An electron in an orthorhombic nanocrystal with 18 facets

In nm, the crystal is cut out by x ≤ 3, x + z ≤ 4, y + z ≤ 4 and x + y + z ≤ 6, with their images under all sign changes. Bound the lowest eigenvalue λ of the continuum −∇² with hard walls, and the confinement energy 38.1λ/m meV for an effective mass of m = 0.067 electron masses.

Bounds are rounded outwards (lower ones down, upper ones up). Gaps, percentages and energies in meV come from the printed bounds.

facet | copies | corners | area | distance from (0, 0, 0) | copies×area/distance
x = 3 | 2 | (3, −2, −1), (3, 2, −1), (3, 3, 0), (3, 2, 1), (3, −2, 1), (3, −3, 0) | 10 | 3 | 20/3
x + z = 4 | 4 | (3, −2, 1), (3, 2, 1), (2, 2, 2), (0, 0, 4), (2, −2, 2) | 8√2 | 2√2 | 16
y + z = 4 | 4 | (−2, 4, 0), (−2, 2, 2), (0, 0, 4), (2, 2, 2), (2, 4, 0) | 12√2 | 2√2 | 24
x + y + z = 6 | 8 | (3, 3, 0), (2, 4, 0), (2, 2, 2), (3, 2, 1) | 3√3/2 | 2√3 | 6

The volume is 20 + 128/3 + 64 + 24 = 452/3, and a ball of that volume has a lower level (Faber–Krahn), so λ ≥ 0.9057. A trial state that is constant on scaled copies of the surface gives λ ≤ π²Σ(area/distance)/(3×volume) ≈ π²×52.667/(3×150.67), at most 1.150.

The section at height z or −z has the area S = 46 − 12z for 0 ≤ z ≤ 1, 56 − 24z + 2z² for 1 ≤ z ≤ 2 and 64 − 32z + 4z² for 2 ≤ z ≤ 4. By Faber–Krahn in the plane it costs at least V = (2.4048255…)²π/S, so the lowest level of −f″ + Vf is a lower bound. With each slab's least V, integrate −f″ + Vf = 0.795f downwards from f(4) = 0:

down to z | largest S | V ≥ | −f′/f
3.75 | 0.2500 | 72.6 | 8.72
3.5 | 1.000 | 18.1 | 4.55
3.25 | 2.250 | 8.07 | 3.08
3 | 4.000 | 4.54 | 2.30
2.75 | 6.250 | 2.90 | 1.81
2.5 | 9.000 | 2.01 | 1.46
2.25 | 12.25 | 1.48 | 1.20
2 | 16.00 | 1.13 | 0.988
1.75 | 20.13 | 0.902 | 0.814
1.5 | 24.50 | 0.741 | 0.665
1.25 | 29.13 | 0.623 | 0.533
1 | 34.00 | 0.534 | 0.412
0.75 | 37.00 | 0.491 | 0.304
0.5 | 40.00 | 0.454 | 0.203
0.25 | 43.00 | 0.422 | 0.103
0 | 46.00 | 0.394 | 0.0022

With no node and f still growing at the middle, λ ≥ 0.795. Among states even under x → −x, y → −y and z → −z, Liu's Crouzeix–Raviart bound (10086 faces) puts the first two levels above 0.938 and 2.57. Given the second, Lehmann–Goerisch turns each Ritz upper bound into a lower one, here with polynomials on 88 tetrahedra:

degree | functions | lower | upper | gap/upper | time
2 | 119 | 0.981 | 0.995 | 1.4% | 30 ms
3 | 397 | 0.98631 | 0.98688 | 0.058% | 60 ms
4 | 938 | 0.98650 | 0.98663 | 0.013% | 0.2 s
6 | 3161 | 0.986554 | 0.986571 | 0.0017% | 0.8 s

With 0.986554 ≤ λ ≤ 0.986571, the energy is 561.010 to 561.021 meV, of which Faber–Krahn proves 92% and the slices 81%. The lowest level that is odd under x → −x lies in [1.96770, 1.96833], by the same method, so it is 557.92 to 558.30 meV higher. The lowest level that is odd under y → −y lies in [1.86805, 1.86839], by the same method, so it is 501.25 to 501.47 meV higher. The lowest level that is odd under z → −z lies in [2.14262, 2.14290], by the same method, so it is 657.39 to 657.57 meV higher.